Proving Temple's hypothesis for ¹A′, ³A′ and ³A″ in BeLiHe⁷⁺ (isosceles triangle with apex angle 90°, R = 0.8 bohr)

Two electrons move in the continuum around fixed nuclei: Be and He are each a distance R from Li, at an angle of 90°, where R = 0.8. In atomic units Ĥ = h₁ + h₂ + 1/r₁₂, with h = −∇²/2 − 4/r_Be − 3/r_Li − 2/r_He. Energies omit the nuclear repulsion, 6/0.8 + 12/0.8 + 8/1.1314 ≈ 29.571. The point group is Cs, with Be at (0.48, 0, 0), Li at (−0.26, −0.30, 0) and He at (−0.56, 0.45, 0). In each of the sectors ¹A′ (totally symmetric), ³A′ and ³A″ (transforming like z), the levels are E₀ ≤ E₁ ≤ …, with each multiplet counted once. How much repulsion must a bound on E₁ keep for Temple's inequality to bound E₀?

Bounds are rounded outwards (lower ones and ρ down, upper ones up). Gaps and widths come from the printed numbers, and the gaps are rounded up.

For a normalized ψ of K symmetrized correlated Gaussians, λ = ⟨Ĥ⟩ is an upper bound and r = (Ĥ − λ)ψ is the residual. If λ < ρ ≤ E₁, then (Ĥ − E₀)(Ĥ − ρ) ≥ 0, which gives Temple's E₀ ≥ λ − ‖r‖²/(ρ − λ). Even with half its kinetic energy, h is certified to stay above −24. So with T the electrons' kinetic energy and any s > 0, Ĥ + c ≥ (T + s)/2 for c = 48 + s/2. Dividing the product by Ĥ + c discounts the residual's short wavelengths, and gives the weighted bound E₀ ≥ λ − μ(ρ + c)/(ρ − λ) for a certified μ ≥ 2⟨r|(T + s)⁻¹|r⟩. Both norms are rounded up far enough to cover the rounding of λ.

The states of h below −1.98 are counted by the eigenvalues above 1 of its Birman–Schwinger kernel. Expanding that in 1950 Sturmians, with a bound on the rest, shows that eigenvalue number 30 is at most 0.964, so there are only 29: 19×a′ + 10×a″. Gaussian orbitals |i⟩ approximate those, and 5×a′ + 3×a″ more, marked °, allow for correlation. Bounds on their residuals prove h ≥ Σ eᵢ|i⟩⟨i| − 1.98(1 − P), where P projects on all 37. These are the main ones used below, with their radius about the centre of charge, their mean inverse distance from each kind of centre (which shows where they sit) and their e:

orbital | √⟨r²⟩ | ⟨1/r_Be⟩ | ⟨1/r_Li⟩ | ⟨1/r_He⟩ | e
1a′ | 0.562 | 3.39 | 1.81 | 1.05 | −14.096
2a′ | 0.662 | 2.08 | 2.64 | 1.38 | −10.707
3a′ | 0.858 | 1.09 | 1.55 | 2.04 | −7.907
1a″ | 0.932 | 1.25 | 1.23 | 0.98 | −6.678
4a′ | 1.2 | 1.11 | 1.10 | 0.92 | −5.610
5a′ | 1.2 | 1.22 | 0.88 | 1.09 | −5.080
2a″ | 1.3 | 0.95 | 0.90 | 0.87 | −4.345
7a′ | 1.6 | 0.91 | 0.91 | 0.71 | −4.281
3a″ | 1.4 | 0.78 | 0.84 | 0.78 | −3.982
9a′ | 1.8 | 0.65 | 0.75 | 0.79 | −3.702
4a″ | 2.0 | 0.67 | 0.68 | 0.58 | −3.417
5a″ | 2.1 | 0.58 | 0.56 | 0.59 | −2.572
7a″ | 2.6 | 0.53 | 0.52 | 0.50 | −2.446
17a′ | 2.8 | 0.51 | 0.51 | 0.43 | −2.402
19a′ | 3.2 | 0.41 | 0.45 | 0.46 | −2.176
11a″° | 1.6 | 1.33 | 1.10 | 1.06 | −0.817
24a′° | 1.5 | 2.19 | 1.80 | 0.85 | −0.510

Without repulsion a configuration has its bare energy, the sum of its e. A state with an electron outside P is only known to lie above −14.096 − 1.98 = −16.076, a ceiling on every bound from these orbitals. Bazley's projection restores part of the repulsion: by Cauchy–Schwarz, 1/r₁₂ is at least the operator that is (Q r₁₂ Q)⁻¹ on a set Q of configurations and 0 elsewhere, so that replacement lowers every level. A bound is set either by an eigenvalue of the matrix inside Q or by something left outside. Q starts from the lowest two configurations. Each later step adds the lowest one outside if that holds the bound down, and otherwise the one that gains most at that step. The first few give a certificate: with their bare energies D on a diagonal and a rounded matrix M ≥ Q r₁₂ Q, completing squares in D + M⁻¹ − x leaves as many negative ones as there are eigenvalues below x. That is done with the exact M⁻¹ and shown rounded, without terms under 0.0005, and rounding M and x can leave it a little below the table's row for the same configurations. The conclusions use each table's last row, and not these short certificates. Each table also shows how far below λ the two bounds on E₀ fall with that ρ, rounded up.

¹A′ has 24·25/2 (a′⊗a′) + 13·14/2 (a″⊗a″) = 391 configurations. With K = 256 (31 s), λ = −26.172373, ‖r‖² = 1.49, s = 10, c = 53 and μ = 2.84×10⁻⁵.

added to Q | its bare energy | ρ set by | ρ | ρ − λ | Temple gap | weighted gap
nothing |  | 1a′ 2a′ | −24.803 | 1.369373 | 1.09 | 0.000585
(1a′)² | −14.096 − 14.096 = −28.192 | 1a′ 2a′ | −24.803 | 1.369373 | 1.09 | 0.000585
1a′ 2a′ | −14.096 − 10.707 = −24.803 | Q's matrix | −23.222 | 2.950373 | 0.506 | 0.000287
1a′ 5a′ | −14.096 − 5.080 = −19.176 | Q's matrix | −23.199 | 2.973373 | 0.502 | 0.000285
1a′ 7a′ | −14.096 − 4.281 = −18.377 | Q's matrix | −23.182 | 2.990373 | 0.499 | 0.000284
1a′ 24a′° | −14.096 − 0.510 = −14.606 | Q's matrix | −23.162 | 3.010373 | 0.495 | 0.000282
1a′ 17a′ | −14.096 − 2.402 = −16.498 | Q's matrix | −23.148 | 3.024373 | 0.493 | 0.000281
all 391 |  | Q's matrix | −22.946 | 3.226373 | 0.462 | 0.000265

Dropping the repulsion already gives ρ > λ. For the first three, with x = −23.204:

rows of M | rows of M⁻¹, to four decimals | diagonal of D + M⁻¹ − x
0.628  −0.126  −0.070 | 1.6721  0.3310  0.1198 | −3.3159
−0.126  0.671  −0.095 | 0.3310  1.5722  0.1392 | −0.0268
−0.070  −0.095  1.239 | 0.1198  0.1392  0.8245 | 4.8525

The quadratic form is about 4.853(v₃ + 0.025v₁ + 0.029v₂)² − 3.319(v₁ − 0.099v₂)² + 0.0015v₂². Outside Q nothing is below 1a′ 3a′ at −22.003, so E₁ ≥ −23.204, against the table's −23.199.

³A′ has 24·23/2 (a′⊗a′) + 13·12/2 (a″⊗a″) = 354 configurations. With K = 256 (31 s), λ = −23.623801, ‖r‖² = 1.55, s = 10, c = 53 and μ = 3.03×10⁻⁵.

added to Q | its bare energy | ρ set by | ρ | ρ − λ | Temple gap | weighted gap
nothing |  | 1a′ 3a′ | −22.003 | 1.620801 | 0.957 | 0.000580
1a′ 2a′ | −14.096 − 10.707 = −24.803 | 1a′ 3a′ | −22.003 | 1.620801 | 0.957 | 0.000580
1a′ 3a′ | −14.096 − 7.907 = −22.003 | Q's matrix | −21.072 | 2.551801 | 0.608 | 0.000380
1a′ 9a′ | −14.096 − 3.702 = −17.798 | Q's matrix | −21.056 | 2.567801 | 0.604 | 0.000377
3a′ 4a′ | −7.907 − 5.610 = −13.517 | Q's matrix | −21.045 | 2.578801 | 0.602 | 0.000376
2a′ 5a′ | −10.707 − 5.080 = −15.787 | Q's matrix | −21.040 | 2.583801 | 0.600 | 0.000375
1a′ 19a′ | −14.096 − 2.176 = −16.272 | Q's matrix | −21.036 | 2.587801 | 0.599 | 0.000375
all 354 |  | Q's matrix | −20.992 | 2.631801 | 0.589 | 0.000369

Dropping the repulsion already gives ρ > λ. For the first three, with x = −21.058:

rows of M | rows of M⁻¹, to four decimals | diagonal of D + M⁻¹ − x
0.960  −0.051  −0.006 | 1.0444  0.0510  0.0087 | −2.7006
−0.051  1.078  −0.194 | 0.0510  0.9479  0.0989 | 0.0029
−0.006  −0.194  1.862 | 0.0087  0.0989  0.5474 | 3.8074

The quadratic form is about 3.807(v₃ + 0.002v₁ + 0.026v₂)² − 2.701(v₁ − 0.019v₂)² + 0.0012v₂². Outside Q nothing is below 1a′ 4a′ at −19.706, so E₁ ≥ −21.058, against the table's −21.056.

³A″ has 24·13 (a′⊗a″) = 312 configurations. With K = 256 (49 s), λ = −19.68177, ‖r‖² = 1.63, s = 10, c = 53 and μ = 0.000101.

added to Q | its bare energy | ρ set by | ρ | ρ − λ | Temple gap | weighted gap
nothing |  | 1a′ 2a″ | −18.441 | 1.24077 | 1.32 | 0.00282
1a′ 1a″ | −14.096 − 6.678 = −20.774 | 1a′ 2a″ | −18.441 | 1.24077 | 1.32 | 0.00282
1a′ 2a″ | −14.096 − 4.345 = −18.441 | 1a′ 3a″ | −18.078 | 1.60377 | 1.02 | 0.00220
1a′ 3a″ | −14.096 − 3.982 = −18.078 | Q's matrix | −17.695 | 1.98677 | 0.821 | 0.00180
1a′ 7a″ | −14.096 − 2.446 = −16.542 | Q's matrix | −17.677 | 2.00477 | 0.814 | 0.00178
1a′ 11a″° | −14.096 − 0.817 = −14.913 | Q's matrix | −17.658 | 2.02377 | 0.806 | 0.00177
1a′ 5a″ | −14.096 − 2.572 = −16.668 | Q's matrix | −17.652 | 2.02977 | 0.804 | 0.00176
all 312 |  | Q's matrix | −17.626 | 2.05577 | 0.793 | 0.00174

Dropping the repulsion already gives ρ > λ. For the first three, with x = −17.696:

rows of M | rows of M⁻¹, to four decimals | diagonal of D + M⁻¹ − x
1.048  −0.101  0.025 | 0.9614  0.0714  −0.0151 | −2.1166
−0.101  1.354  −0.027 | 0.0714  0.7441  0.0125 | −0.0009
0.025  −0.027  1.462 | −0.0151  0.0125  0.6845 | 0.3025

The quadratic form is about −2.117(v₁ − 0.034v₂ + 0.007v₃)² + 0.303(v₃ + 0.040v₂)² + 0.0011v₂². Outside Q nothing is below 1a′ 4a″ at −17.513, so E₁ ≥ −17.696, against the table's −17.695.

Below, E₀ is enclosed by λ and the smallest gap. Separate Ritz calculations bound E₁ from above. The width of E₀'s enclosure is given relative to the ionization energy (the ion's ground energy, from a separate trial function, less this level's upper bound: −14.084 + 26.172 = 12.088 for ¹A′, −14.084 + 23.623 = 9.539 for ³A′, −14.084 + 19.681 = 5.597 for ³A″).

sector | leading configurations of E₀ → E₁ (uncertified) | E₀ | width | E₁ | E₁ − E₀
¹A′ | (1a′)² (97%) → 1a′ 2a′ (96%) | [−26.172638, −26.172373] | 0.0022% | [−22.946, −22.730] | [3.226, 3.443]
³A′ | 1a′ 2a′ (over 99%) → 1a′ 3a′ (over 99%) | [−23.624170, −23.623801] | 0.0039% | [−20.992, −20.939] | [2.631, 2.686]
³A″ | 1a′ 1a″ (99%) → 1a′ 2a″ (97%) | [−19.68351, −19.68177] | 0.031% | [−17.626, −17.581] | [2.055, 2.103]

The second Ritz value of ψ's Gaussians, −20.884 in ³A′ and −17.541 in ³A″, is above E₁ and would be a false ρ. The lowest triplet is ³A′, as the same methods give ³A″ ≥ −19.68351.